Heisenberg network of seven spins with a staggered mode

With Pauli matrices X, Y, Z, and no cut-off on the quanta, whose energy is the unit,
H = h + a†a + gV(a + a†), g = 0.2,
h = 0.25(X₁X₂ + Y₁Y₂ + Z₁Z₂ + X₂X₃ + Y₂Y₃ + Z₂Z₃ + X₂X₄ + Y₂Y₄ + Z₂Z₄ + X₂X₇ + Y₂Y₇ + Z₂Z₇ + X₃X₄ + Y₃Y₄ + Z₃Z₄ + X₄X₅ + Y₄Y₅ + Z₄Z₅ + X₄X₆ + Y₄Y₆ + Z₄Z₆),
V = Z₁ − Z₂ + Z₃ + Z₄ − Z₅ − Z₆ + Z₇.
Enclose the lowest energy E.

Bounds are rounded outwards (lower ones down, upper ones up). Gaps come from the printed numbers.

h has the lowest level −2.385. With |A|² = A†A, dropping |a + gV|² leaves h − 0.04V² ≥ −3.726, where
V² = 7 − 2(Z₁Z₂ − Z₁Z₃ − Z₁Z₄ + Z₁Z₅ + Z₁Z₆ − Z₁Z₇ + Z₂Z₃ + Z₂Z₄ − Z₂Z₅ − Z₂Z₆ + Z₂Z₇ − Z₃Z₄ + Z₃Z₅ + Z₃Z₆ − Z₃Z₇ + Z₄Z₅ + Z₄Z₆ − Z₄Z₇ − Z₅Z₆ + Z₅Z₇ + Z₆Z₇).
The bound ignores the commutators
C = [h, V] = i(X₁Y₂ − Y₁X₂ − X₂Y₃ + Y₂X₃ − X₂Y₄ + Y₂X₄ − X₂Y₇ + Y₂X₇ + X₄Y₅ − Y₄X₅ + X₄Y₆ − Y₄X₆),
D = [V, C] = −4(X₁X₂ + Y₁Y₂ + X₂X₃ + Y₂Y₃ + X₂X₄ + Y₂Y₄ + X₂X₇ + Y₂Y₇ + X₄X₅ + Y₄Y₅ + X₄X₆ + Y₄Y₆),
C†C = 12 − 2(Z₁Z₂ − X₁X₃ − Y₁Y₃ − X₁X₄ − Y₁Y₄ − X₁X₇ − Y₁Y₇ + Z₂Z₃ + Z₂Z₄ − X₂X₅ − Y₂Y₅ − X₂X₆ − Y₂Y₆ + Z₂Z₇ − X₃X₄ − Y₃Y₄ − X₃X₇ − Y₃Y₇ + Z₄Z₅ + Z₄Z₆ − X₄X₇ − Y₄Y₇ − X₅X₆ − Y₅Y₆) + 2(X₁Y₂X₄Y₅ − X₁Y₂Y₄X₅ − Y₁X₂X₄Y₅ + Y₁X₂Y₄X₅ + X₁Y₂X₄Y₆ − X₁Y₂Y₄X₆ − Y₁X₂X₄Y₆ + Y₁X₂Y₄X₆ − X₂Y₃X₄Y₅ + X₂Y₃Y₄X₅ + Y₂X₃X₄Y₅ − Y₂X₃Y₄X₅ − X₂Y₃X₄Y₆ + X₂Y₃Y₄X₆ + Y₂X₃X₄Y₆ − Y₂X₃Y₄X₆ − X₂X₄Y₅Y₇ + X₂Y₄X₅Y₇ + Y₂X₄Y₅X₇ − Y₂Y₄X₅X₇ − X₂X₄Y₆Y₇ + X₂Y₄X₆Y₇ + Y₂X₄Y₆X₇ − Y₂Y₄X₆X₇).

Eigenstates have ⟨[H, Va]⟩ = ⟨(C − V)a − gV²⟩ = 0. Adding cg times this and its adjoint turns the square into |a + g(1 − c)V − gcC|², and leaves h − g²[(1 + c²)V² − c(1 − c)D + c²C†C]. Its lowest level, a lower bound on E for any c, is at least −3.711 at c = 0.03, −3.704 at 0.05, −3.698 at 0.1, −3.709 at 0.15 and −3.737 at 0.2 (near the best of eleven values tried, 40 ms in all). For c = 0.1 the operator is
h − 0.0404V² + 0.0036D − 0.0004C†C.

The adiabatic bound works with the coordinate q = (a + a†)/2 instead. The zero-point energy of an oscillator of frequency κ gives a†a ≥ (1 − κ²)q² − (1 − κ)/2, and what is left can be minimized at each q. The lowest level of h + 0.4qV is concave in q, so it lies above its chords, and its slope is at most 2.8 in size. At q = 0, ±0.2, …, ±1.6 it is at least −2.385, −2.697, −3.113, −3.57, −4.052, −4.552, −5.063, −5.583, −6.11. With κ = 0.15 the worst piece is −1.943 − 2.6q + 0.9775q² − 0.425, at q ≈ 1.330, so E ≥ −4.097. A finer and wider grid gives −4.097 at κ = 0.15, and a coherent state at q = 1.3 gives E ≤ −3.631.

Ritz gives −2.954 with 1 quantum, −3.300 with 2, −3.583 with 4 and −3.65176 with 8. From below, E ≥ x if every 128×128 pivot Fₙ = h + n − x − (n + 1)g²VFₙ₊₁⁻¹V is positive, where a completed square shows Fₙ ≥ n/2 for large n. With that and Ritz at 22 quanta, E is in [−3.6522956, −3.6522955] (0.2 s). Relative to the shift from h's level (≈ 1.27) the gaps are 5.8% (square), 3.6% (commutator) and 35% (adiabatic).

uncertified means | h | V² | D | C†C
lowest level at c = 0 | −2.05 | 41.83 | 15.30 | 22.17
at c = 0.1 | −2.02 | 42.55 | 14.57 | 22.38
Ritz state, with ⟨a†a⟩ ≈ 1.7 | −1.96 | 43.44 | 13.39 | 23.40

As g varies, with the lower bounds on the left:
g | square | commutator (c) | adiabatic (κ) | E | coherent state
0.05 | −2.429 | −2.424 (0.2) | −2.574 (0.75) | [−2.417, −2.416] | −2.394
0.1 | −2.617 | −2.601 (0.15) | −2.887 (0.5) | [−2.576, −2.575] | −2.545
0.15 | −3.034 | −3.009 (0.1) | −3.368 (0.25) | [−2.968, −2.967] | −2.937
0.2 | −3.726 | −3.698 (0.1) | −4.097 (0.15) | [−3.653, −3.652] | −3.631
0.3 | −5.965 | −5.941 (0.05) | −6.382 (0.05) | [−5.904, −5.903] | −5.893
0.4 | −9.284 | −9.267 (0.03) | −9.731 (0.05) | [−9.240, −9.239] | −9.235